Boundary terms in a cluster bound for the spinless model with two repulsions on the chain with third-neighbour bonds at n = 1/2

Spinless fermions move on an infinite one-dimensional lattice. The bonds are of three types:
  α (first neighbours): j–(j+1), with t = 1, V = 2
  β (third neighbours): j–(j+3), with t = −0.5, V = 1
  γ (farther pairs): j–(j+2), with t = 0, V = 0.5
Each site has six bonds.

  H = Σ_bonds [−t T_ij + V q_i q_j],

with T_ij = c†_i c_j + h.c. and q_i = n_i − ½. There are n = 1/2 fermions per site, and e is the ground-state energy per site.

Take 7 consecutive sites, numbered 1 to 7. Which equalities between the means of equivalent operators raise its lower bound on e most, starting from equal weights?

Bounds are rounded outwards (lower ones down, upper ones up). Gaps and percentages come from the printed numbers.

Averaging a ground state over the lattice's symmetries keeps its energy and gives equivalent terms equal means. So if a cluster operator h has the same total coefficient, for each type of term, as one cell of H, then e = ⟨h⟩, which is at least the lowest level λ of h over all sectors of particle number. Particle–hole symmetry makes a chemical potential unnecessary. A cluster's means refer to the lowest state of h, or to a mixture if there are several. The cluster has the bonds α 12 23 34 45 56 67, β 14 25 36 47, γ 13 24 35 46 57. Equal weights give
  h = −(1/6)(T_12 + T_23 + T_34 + T_45 + T_56 + T_67) + 0.125(T_14 + T_25 + T_36 + T_47) + (1/3)(q_1 q_2 + q_2 q_3 + q_3 q_4 + q_4 q_5 + q_5 q_6 + q_6 q_7) + 0.25(q_1 q_4 + q_2 q_5 + q_3 q_6 + q_4 q_7) + 0.1(q_1 q_3 + q_2 q_4 + q_3 q_5 + q_4 q_6 + q_5 q_7),
and e ≥ −1.0831. The largest sector has 35 states. Some of the means that should agree are (uncertified)
  T_12 0.661, T_23 0.595, T_34 0.557;
  q_1 q_2 −0.167, q_2 q_3 −0.149, q_3 q_4 −0.141;
  T_14 −0.314, T_25 −0.181;
  q_1 q_4 −0.096, q_2 q_5 −0.078.

Upper bounds come from trial states. Uncorrelated sites, filled at random, have energy 0. A Hartree–Fock state in a doubled cell (densities that differ by up to 0.54 on equivalent sites) gives e ≤ −0.9824. Matrix-product states of bond dimension 16 and 40 give e ≤ −1.0021 and −1.0028. A gap is the distance from a lower bound to −1.0028, relative to the energy 1.0028 gained over the uncorrelated sites.

If operators F and G are equivalent in the lattice, a multiple of F − G may be added to h, and the best one forces ⟨F⟩ = ⟨G⟩. Below, operators are averaged over the permutations generated by (1 7)(2 6)(3 5). For the five types of operator whose means disagree most, among simple ones on up to three orbitals, imposing just the most violated relation gives
  T_25 − T_14, with mean 0.133: e ≥ −1.0795;
  T_12 − T_34, with mean 0.104: e ≥ −1.0763;
  q_4 T_13 − q_3 T_46, with mean 0.048: e ≥ −1.0787;
  q_4 T_15 − q_3 T_26, with mean 0.027: e ≥ −1.0808;
  q_3 q_4 − q_1 q_2, with mean 0.026: e ≥ −1.0776.
Each step below makes such trials and keeps the best, reoptimizing all coefficients.
step | F | G | ⟨F⟩, ⟨G⟩ before | both after | lower bound | its rise as a share of the starting gap
1 | T_12 | T_34 | 0.661, 0.557 | 0.578 | −1.0763 | 8.5%
2 | q_3 q_4 | q_1 q_2 | −0.139, −0.159 | −0.143 | −1.0731 | 4.0%
3 | q_4 T_13 | q_3 T_46 | 0.080, 0.053 | 0.067 | −1.0715 | 2.0%
4 | q_2 T_57 | q_1 T_46 | 0.034, 0.019 | 0.025 | −1.0709 | 0.7%
5 | q_4 T_26 | q_3 T_15 | 0.016, 0.004 | 0.007 | −1.0702 | 0.9%
6 | q_2 q_6 | q_1 q_5 | 0.070, 0.064 | 0.065 | −1.0695 | 0.9%
7 | q_2 T_13 | q_4 T_35 | −0.147, −0.154 | −0.152 | −1.0689 | 0.7%
8 | q_1 T_24 | q_3 T_46 | 0.070, 0.064 | 0.066 | −1.0684 | 0.6%
9 | q_1 T_35 | q_2 T_46 | 0.001, −0.008 | −0.005 | −1.0674 | 1.2%

At step 2 the largest mismatch, 0.083 between T_25 and T_14, would have gained 0.0016, against 0.0032 for the one kept. Steps 3, 4, 5, 6, 7, 8 and 9 bring in operators that h did not contain. Rounded to three decimals, the final certificate adds to h
  0.156(T_12 − T_34) + 0.05(q_3 q_4 − q_1 q_2) + 0.281(q_4 T_13 − q_3 T_46) + 0.223(q_2 T_57 − q_1 T_46) + 0.104(q_4 T_26 − q_3 T_15) + 0.267(q_2 q_6 − q_1 q_5) + 0.647(q_2 T_13 − q_4 T_35) + 0.444(q_1 T_24 − q_3 T_46) + 0.248(q_1 T_35 − q_2 T_46).
With 0, 1, 2, … fermions the lowest levels are about 0.87, −0.18, −0.83, −1.067, −1.067, −0.83, −0.18, 0.87. The proved minimum gives e ≥ −1.0674.

Optimizing the weights of H's terms imposes 8 relations and gives −1.0678. Whole families add to that:
family | more relations | lower bound | share of that gap closed
+ q_k T_ij | 12 | −1.0674 | 0.6%
+ the families on up to two orbitals together | 1 | −1.0678 | 0%
+ the families on up to three orbitals together | 13 | −1.0674 | 0.6%
The single family's largest mismatch at the optimized weights is q_2 T_57 0.032 against q_1 T_46 0.023.
The family q_i q_j, with one relation, gains next to nothing alone and has no row. The last row took <0.1 s from a warm start, and the nine chosen relations reach 100% of its gain over their starting point.

The gap 0.0646 of the best bound splits among the terms of H by the difference of their uncertified means:
term | coefficient per site | mean in the bound | in the best trial state | part of the gap
T_ij on α bonds | −1 | 0.6045 | 0.5813 | 0.023
q_i q_j on α bonds | 2 | −0.1476 | −0.1456 | 0.004
T_ij on β bonds | 0.5 | −0.2448 | −0.1897 | 0.028
q_i q_j on β bonds | 1 | −0.0793 | −0.0695 | 0.010
q_i q_j on γ bonds | 0.5 | 0.0683 | 0.0678 | −0.0003

Result: −1.0674 ≤ e ≤ −1.0028, a gap of 6.4%. The lower bound comes from step 9, as worked above. The best mean-field energy found, −0.9824, is too high by 0.0204 to 0.0850.